Ising model on the half-garnet lattice, with J₁, J₃, J₄ and J₄′

The infinite half-garnet lattice has sites (3,0,−2), (2,1,0), (−2,3,0), (0,2,1), (1,0,2), (0,−2,3), repeated with periods (4,4,4), (4,−4,4) and (−4,4,4), with metric R² = x² + y² + z². Each site has a spin σ = ±1, and H = Σ J σᵢσⱼ, counting each pair once, with couplings labelled by symmetry class.

class | R² | example | pairs per site
1 | 6 | (2,1,0) to (0,2,1) | 2
3 | 22 | (−2,3,0) to (1,0,2) | 2
4 | 38 | (6,3,0) to (1,0,2) | 4
4′ | 38 | (−6,1,0) to (0,2,1) | 2

Bound the ground-state energy per site, E₀, for (J₁, J₃, J₄, J₄′) = (3, −1, −1, 1), (−4, 1, −1, 1), (5, 2, 1, −1) and (3, 3, 2, −1).

With spatial averages C = ⟨σᵢσⱼ⟩, the energy per site is E = 2J₁C₁ + 2J₃C₃ + 4J₄C₄ + 2J₄′C₄′. An inequality that holds in every state of a small cluster can be averaged over all the cluster's symmetry images. That makes it a linear constraint on these moments in any configuration, periodic or not. Below, a, b, c, … are the values on a cluster's sites, in order, and brackets give the classes of their pairs. Each step adds a constraint that the last optimum violates, and minimizes E again. The steps were picked from a wider search, with the final certificate known.

For (3, −1, −1, 1), E = 6C₁ − 2C₃ − 4C₄ + 2C₄′. Term by term, E ≥ −14 at the moments (C₁, C₃, C₄, C₄′) = (−1, 1, 1, −1).
On the triangle a (3,0,−2), b (−2,3,0), c (0,2,1) [bc in class 1; ac in 3; ab in 4], ⟨(b+c−a)²⟩ = 3 + 2C₁ − 2C₃ − 2C₄ ≥ 1, as the sum is odd, so L₁ = 1 + C₁ − C₃ − C₄ ≥ 0. It was −2 at the last optimum; now linear programming gives E ≥ −10 at (−1, −1, 1, −1).
On the equilateral triangle a (2,1,0), b (0,2,1), c (1,0,2) [all pairs in class 1], (a+b+c)² ≥ 1 gives L₂ = 1 + 3C₁ ≥ 0. It was −2; now E ≥ −22/3 at (−1/3, −1/3, 1, −1).
On (6,3,0), (0,2,1), (1,0,2) [bc in 1; ac in 4; ab in 4′], (a+b−c)² ≥ 1 gives L₃ = 1 − C₁ − C₄ + C₄′ ≥ 0. It was −2/3; now E ≥ −6 at (−1/3, 1/3, 1/3, −1).
On (4,2,−1), (−2,3,0), (1,0,2) [ac, bc in 3; ab in 4′], (a+b−c)² ≥ 1 gives L₄ = 1 − 2C₃ + C₄′ ≥ 0. It was −2/3, but (−1/3, 1/9, 5/9, −7/9) still reaches −6.
On the tetrahedron a (8,−2,3), b (3,0,6), c (0,2,1), d (6,3,0) [ab, bc, da in 4; cd in 4′], one of a = b, b = c, c ≠ d, d = a must fail. Their failure rates obey 3(1 − C₄)/2 + (1 + C₄′)/2 ≥ 1, or L₅ = 2 − 3C₄ + C₄′ ≥ 0. It was −4/9; now E ≥ −82/15 at (−1/3, 1/5, 7/15, −3/5).
The certificate is E + 82/15 = (2/5)L₁ + (28/15)L₂ + (4/5)L₄ + (6/5)L₅, in which no term is negative. From above, a search of periodic cells suggests σ = −1 only where z ≡ 0, 2 mod 5 (30-site cell). Per cell 40 of 60, 24 of 60, 32 of 120 and 48 of 60 pairs are antiparallel, which matches the optimum, so E₀ = −82/15.
Relative to the ordering energy (a uniformly random configuration’s energy minus this one’s), 82/15, the gap went 156%, 83%, 34%, 9.8%, 9.8%, 0, and dropping one constraint reopens it to 9.8% (L₁), 59% (L₂), 9.8% (L₄) or 9.8% (L₅). For general couplings the multipliers are (−6J₃ − 8J₄ − 12J₄′)/5 on L₁, (10J₁ + 6J₃ + 8J₄ + 12J₄′)/15 on L₂, (4J₄ + 6J₄′ − 2J₃)/5 on L₄ and (2J₃ − 4J₄ + 4J₄′)/5 on L₅. Varying J₄ alone, the proof holds for −2 ≤ J₄ ≤ −3/4.

For (−4, 1, −1, 1), E = −8C₁ + 2C₃ − 4C₄ + 2C₄′. With L₁ to L₅, E ≥ −12 at (1, −1, 1, 1).
On (3,0,−2), (2,1,0), (0,2,1) [ab, bc in 1; ac in 3], (a−b+c)² ≥ 1 gives L₆ = 1 − 2C₁ + C₃ ≥ 0. It was −2; now E ≥ −8 at (1, 1, 1, 1).
The certificate is E + 8 = 2L₃ + 2L₆ + 2(1 − C₁) + 2(1 − C₄). Take σ = +1 everywhere. Per cell 0 of 12, 0 of 12, 0 of 24 and 0 of 12 pairs are antiparallel, which matches the optimum, so E₀ = −8.
Relative to the ordering energy, 8, the gap went 50%, 0, and dropping one constraint reopens it to 50% (L₆). Dropping just L₃ costs nothing. As C₃ = 1 + L₆ − 2(1 − C₁), and C₃ ≤ 1 always, any configuration within ε of E₀ has 1 − ε ≤ C₃ ≤ 1.

For (5, 2, 1, −1), E = 10C₁ + 4C₃ + 4C₄ − 2C₄′. With L₁ to L₆, E ≥ −40/3 at (−1/3, −1, −1, 1).
On the sites of L₁, (a+b+c)² ≥ 1 gives L₇ = 1 + C₁ + C₃ + C₄ ≥ 0. It was −4/3; now E ≥ −8 at (−1/3, −1, 1/3, 1).
On the sites of L₆, (a+b+c)² ≥ 1 gives L₈ = 1 + 2C₁ + C₃ ≥ 0. It was −2/3, but (−1/3, −1/3, −1/3, 1) still reaches −8.
On a (4,−2,−3), b (−2,−3,−4), c (−1,−4,2), d (0,2,1), e (6,3,0) [ea in 4; ab, bc, cd, de in 4′], one of a = b, b = c, c = d, d = e, e ≠ a must fail. Their failure rates obey 4(1 − C₄′)/2 + (1 + C₄)/2 ≥ 1, or L₉ = 3 + C₄ − 4C₄′ ≥ 0. It was −4/3; now E ≥ −22/3 at (−1/3, −1/3, −1/3, 2/3).
On a (3,0,−2), b (4,2,−1), c (2,1,0), d (−2,3,0), e (0,2,1), f (1,0,2), g (−1,4,2), k (0,−2,3), add these lines, whose means follow the arrows:
  2(ac + bc + eg) + ab + ce + cf + de + fk → 11C₁
  ae + bf + cg + ck → 4C₃
  2ak + ad + bg + dk → 5C₄
  −bd − 2gk → −3C₄′
  af − ek → 0, in a further class 2, with R² = 20
Over 2⁸ states the least sum is −7, so L₁₀ = 7 + 11C₁ + 4C₃ + 5C₄ − 3C₄′ ≥ 0. It was −5/3; now E ≥ −56/9 at (−1/3, −1/3, −1/3, 1/9).
The certificate is E + 56/9 = (2/9)L₂ + (2/3)L₇ + (2/3)L₈ + (2/3)L₁₀. Take σ = −1 only where z ≡ 0, 2 mod 6 (18-site cell). Per cell 24 of 36, 24 of 36, 48 of 72 and 16 of 36 pairs are antiparallel, which matches the optimum, so E₀ = −56/9.
Relative to the ordering energy, 56/9, the gap went 114%, 29%, 29%, 18%, 0, and dropping one constraint reopens it to 2.9% (L₂), 7.1% (L₇), 7.1% (L₈) or 18% (L₁₀). The simpler choice of σ = −1 only where z ≡ 1, 2 mod 4 (6-site cell) has moments (−1/3, −1/3, −1/3, −1/3), so the certificate's nonzero term is L₁₀ = 4/3, and it lies (2/3)·(4/3) = 8/9 above the lower bound.

For (3, 3, 2, −1), E = 6C₁ + 6C₃ + 8C₄ − 2C₄′. With L₁ to L₁₀, E ≥ −9 at (−1/14, 1/14, −1, 1/2).
On (3,0,−2), (−2,3,0), (0,−2,3) [all pairs in class 4], (a+b+c)² ≥ 1 gives L₁₁ = 1 + 3C₄ ≥ 0. It was −2; now E ≥ −8 at (−2/21, −4/7, −1/3, 2/3).
On a (3,0,−2), b (2,1,0), c (−2,3,0), d (0,2,1), e (0,−2,3) [ab, bd, cd in 1; bc, de in 2; ad, be in 3; ac, ae, ce in 4], ⟨(a+b+c+d+e)²⟩ = 5 + 6C₁ + 4C₃ + 6C₄ + 4C₂ ≥ 1, so 2 + 3C₁ + 2C₃ + 3C₄ + 2C₂ ≥ 0. On a (6,3,0), b (0,2,1), c (0,6,3), d (6,5,4), e (3,0,6) [ad, bc in 2; be, de in 4; ab, cd in 4′; ac, ae, bd, ce in a further class 7″, with R² = 54], ⟨(b+d+e−a−c)²⟩ = 5 + 4C₄ − 4C₄′ − 4C₂ ≥ 1, so 1 + C₄ − C₄′ − C₂ ≥ 0. Adding these two with weights 1 and 2 cancels C₂ and leaves L₁₂ = 4 + 3C₁ + 2C₃ + 5C₄ − 2C₄′ ≥ 0. It was −3/7; now E ≥ −102/13 at (1/13, −11/13, −3/13, 9/13).
On a (−2,−5,0), b (4,−6,−1), c (3,0,−2), d (0,2,1), e (−6,1,0), f (−4,−2,−3) [cd, ef, fa in 3; ab, bc, de in 4′], one of a = b, b = c, c ≠ d, d = e, e ≠ f, f ≠ a must fail. Their failure rates obey 3(1 − C₄′)/2 + 3(1 + C₃)/2 ≥ 1, or L₁₃ = 4 + 3C₃ − 3C₄′ ≥ 0. It was −8/13; now E ≥ −70/9 at (1/9, −7/9, −1/3, 5/9).
The certificate is E + 70/9 = (1/6)L₆ + (23/6)L₇ + (5/6)L₁₂ + (1/9)L₁₃. Take σ = −1 only where z ≡ 0, 1, 5 mod 6 (18-site cell). Per cell 16 of 36, 32 of 36, 48 of 72 and 8 of 36 pairs are antiparallel, which matches the optimum, so E₀ = −70/9.
Relative to the ordering energy, 70/9, the gap went 16%, 2.9%, 0.88%, 0, and dropping one constraint reopens it to 16% (L₇), 2.9% (L₁₂) or 0.88% (L₁₃). Dropping just L₆ costs nothing. For general couplings the multipliers are (2J₃ + 6J₄ + 2J₄′ − 5J₁)/6 on L₆, (5J₁ + 10J₃ − 6J₄ + 10J₄′)/6 on L₇, (6J₄ − J₁ − 2J₃ − 2J₄′)/6 on L₁₂ and (J₁ + 2J₃ − 6J₄ − 4J₄′)/9 on L₁₃. Varying J₄′ alone, the proof holds for −3/2 ≤ J₄′ ≤ −3/4.

The searches whose results were kept took 1 s.